A sum of squares for an Ising–XXZ model on a tree of five sites

Each site has a spin ½ with Pauli matrices X, Y, Z, and a string is a product of these. Enclose the lowest eigenvalue E₀ of
  (a) H = 4Z₁Z₂ + 4Z₂Z₃ + 2Z₂Z₄ + Z₄Z₅ + X₄X₅ + Y₄Y₅ + X₂X₃ + Y₂Y₃
  (b) H = −Z₁Z₂ − Z₂Z₃ − Z₂Z₄ − Z₄Z₅ + 2X₂X₄ + 2Y₂Y₄
  (c) H = Z₁Z₂ + Z₂Z₃ + Z₂Z₄ + Z₄Z₅ + 2X₂X₄ + 2Y₂Y₄

Bounds are rounded outwards (lower ones down, upper ones up). Unless stated otherwise, percentages come from the rounded numbers as printed.

(a) Giving each term its own lowest eigenvalue, E₀ ≥ −15. The aim is to write the energy as a constant plus squares A†A, whose means cannot be negative. In A†A, two strings with real coefficients leave a cross term only if they commute, and a relative factor i reverses that. Take
  A₁ = 2 + 3Z₂Z₄ + iZ₂Y₄X₅ − iZ₂X₄Y₅
    A₁†A₁ = 15 + 12Z₂Z₄ + 6X₄X₅ + 6Y₄Y₅ − 2Z₄Z₅
  A₂ = 9Z₂Z₃ − 2X₂X₃ − 2Y₂Y₃ + 8Z₁Z₃
    A₂² = 153 + 36Y₂Y₃ + 36X₂X₃ + 144Z₁Z₂ − 8Z₂Z₃
Let W = 6A₁†A₁ + A₂², and compare it with the energy term by term:
operator | coefficient in W | in 36H
Z₁Z₂ | 144 | 144
Z₂Z₃ | −8 | 144
Z₂Z₄ | 6·12 = 72 | 72
Z₄Z₅ | 6·(−2) = −12 | 36
X₄X₅ | 6·6 = 36 | 36
Y₄Y₅ | 6·6 = 36 | 36
X₂X₃ | 36 | 36
Y₂Y₃ | 36 | 36
1 | 6·15 + 153 = 243 | 0
So 36H = W − 243 + 152Z₂Z₃ + 48Z₄Z₅. As ⟨W⟩ ≥ 0 and no string's mean exceeds 1 in size, E₀ ≥ (−243 − 152 − 48)/36 = −443/36 ≥ −12.3056.

For an upper bound, take these blocks side by side (unnormalized, with Z = 1 on ↑):
  |↑↑↓⟩ − 5|↑↓↑⟩ on sites 1, 2 and 3, with ⟨Z₂⟩ = ⟨Z₁Z₂⟩ = −12/13, ⟨X₂X₃⟩ = ⟨Y₂Y₃⟩ = −5/13, ⟨Z₂Z₃⟩ = −1
  2|↑↓⟩ − |↓↑⟩ on sites 4 and 5, with ⟨Z₄⟩ = 3/5, ⟨X₄X₅⟩ = ⟨Y₄Y₅⟩ = −4/5, ⟨Z₄Z₅⟩ = −1
A term's mean is the product of its parts' means in the blocks. This gives ⟨H⟩ = 4·(−12/13) + 4·(−1) + 2·(−12/13)·(3/5) − 1 − 4/5 − 4/5 − 5/13 − 5/13 = −791/65 ≤ −12.1692.

Hence −12.3056 ≤ E₀ ≤ −12.1692, a gap of 1.1% of the trial energy's depth below the spectrum's mean (at 0). Numerically (uncertified) E₀ ≈ −12.2111, so the lower bound has 69% of the slack. Of the unrounded lower bound's slack in the ground state, in shares rounded to add up, the squares in turn hold 63%, 37%, and the leftover terms 0%.

(b) Term by term, E₀ ≥ −8. H is unchanged by the site permutation (1 3). Average the ground state over the group that this generates, and write ≃ between operators that then have equal means. Then H ≃ −2Z₁Z₂ − Z₂Z₄ − Z₄Z₅ + 2X₂X₄ + 2Y₂Y₄. Take
  A₁ = 4Z₂Z₄ − 2X₂X₄ − 2Y₂Y₄ − 2Z₁Z₄ − Z₂Z₅
    A₁² = 29 + 16Y₂Y₄ + 16X₂X₄ − 16Z₁Z₂ − 8Z₄Z₅ − 8Z₂Z₄ + 4Z₁Z₂Z₄Z₅
Let W = A₁²:
operator | in W | in 8H
Z₁Z₂ | −16 | −16
Z₂Z₄ | −8 | −8
Z₄Z₅ | −8 | −8
X₂X₄ | 16 | 16
Y₂Y₄ | 16 | 16
Z₁Z₂Z₄Z₅ | 4 | 0
1 | 29 | 0
So 8H ≃ W − 29 − 4Z₁Z₂Z₄Z₅. Thus E₀ ≥ (−29 − 4)/8 = −33/8 = −4.125.

For an upper bound, take these blocks side by side:
  |↑⟩ on site 1, with ⟨Z₁⟩ = 1
  |↑↑↑⟩ on sites 2, 3 and 4, with ⟨Z₂⟩ = ⟨Z₄⟩ = ⟨Z₂Z₃⟩ = ⟨Z₂Z₄⟩ = 1, ⟨X₂X₄⟩ = ⟨Y₂Y₄⟩ = 0
  |↑⟩ on site 5, with ⟨Z₅⟩ = 1
This gives ⟨H⟩ = −1 − 1 − 1 − 1 = −4.

Hence −4.125 ≤ E₀ ≤ −4, a gap of 3.1% of the trial energy's depth below the spectrum's mean (at 0). Numerically E₀ ≈ −4.0000, so the lower bound has all of the slack.

(c) Term by term, E₀ ≥ −8. Average as before. Then H ≃ 2Z₁Z₂ + Z₂Z₄ + Z₄Z₅ + 2X₂X₄ + 2Y₂Y₄. Take
  A₁ = 2 − 2Z₂Z₄ + 5X₂X₄ − 2iY₂Z₃X₄ − iX₂Y₄Z₅
    A₁†A₁ = 38 − 8Z₂Z₄ + 20X₂X₄ + 20Y₂Y₄ + 20Z₂Z₃ + 10Z₄Z₅ + 4Z₂Z₃Z₄Z₅ ≃ 38 − 8Z₂Z₄ + 20X₂X₄ + 20Y₂Y₄ + 20Z₁Z₂ + 10Z₄Z₅ + 4Z₁Z₂Z₄Z₅
Let W = A₁†A₁:
operator | in W | in 10H
Z₁Z₂ | 20 | 20
Z₂Z₄ | −8 | 10
Z₄Z₅ | 10 | 10
X₂X₄ | 20 | 20
Y₂Y₄ | 20 | 20
Z₁Z₂Z₄Z₅ | 4 | 0
1 | 38 | 0
So 10H ≃ W − 38 + 18Z₂Z₄ − 4Z₁Z₂Z₄Z₅. Thus E₀ ≥ (−38 − 18 − 4)/10 = −6.

For an upper bound, take these blocks side by side:
  |↓⟩ on site 1, with ⟨Z₁⟩ = −1
  2|↑↓↓⟩ − |↓↓↑⟩ on sites 2, 3 and 4, with ⟨Z₂⟩ = 3/5, ⟨Z₄⟩ = ⟨Z₂Z₃⟩ = −3/5, ⟨X₂X₄⟩ = ⟨Y₂Y₄⟩ = −4/5, ⟨Z₂Z₄⟩ = −1
  |↑⟩ on site 5, with ⟨Z₅⟩ = 1
This gives ⟨H⟩ = (−1)·(3/5) − 3/5 − 1 − 3/5 + 2·(−4/5) + 2·(−4/5) = −6. The bounds meet, so E₀ = −6.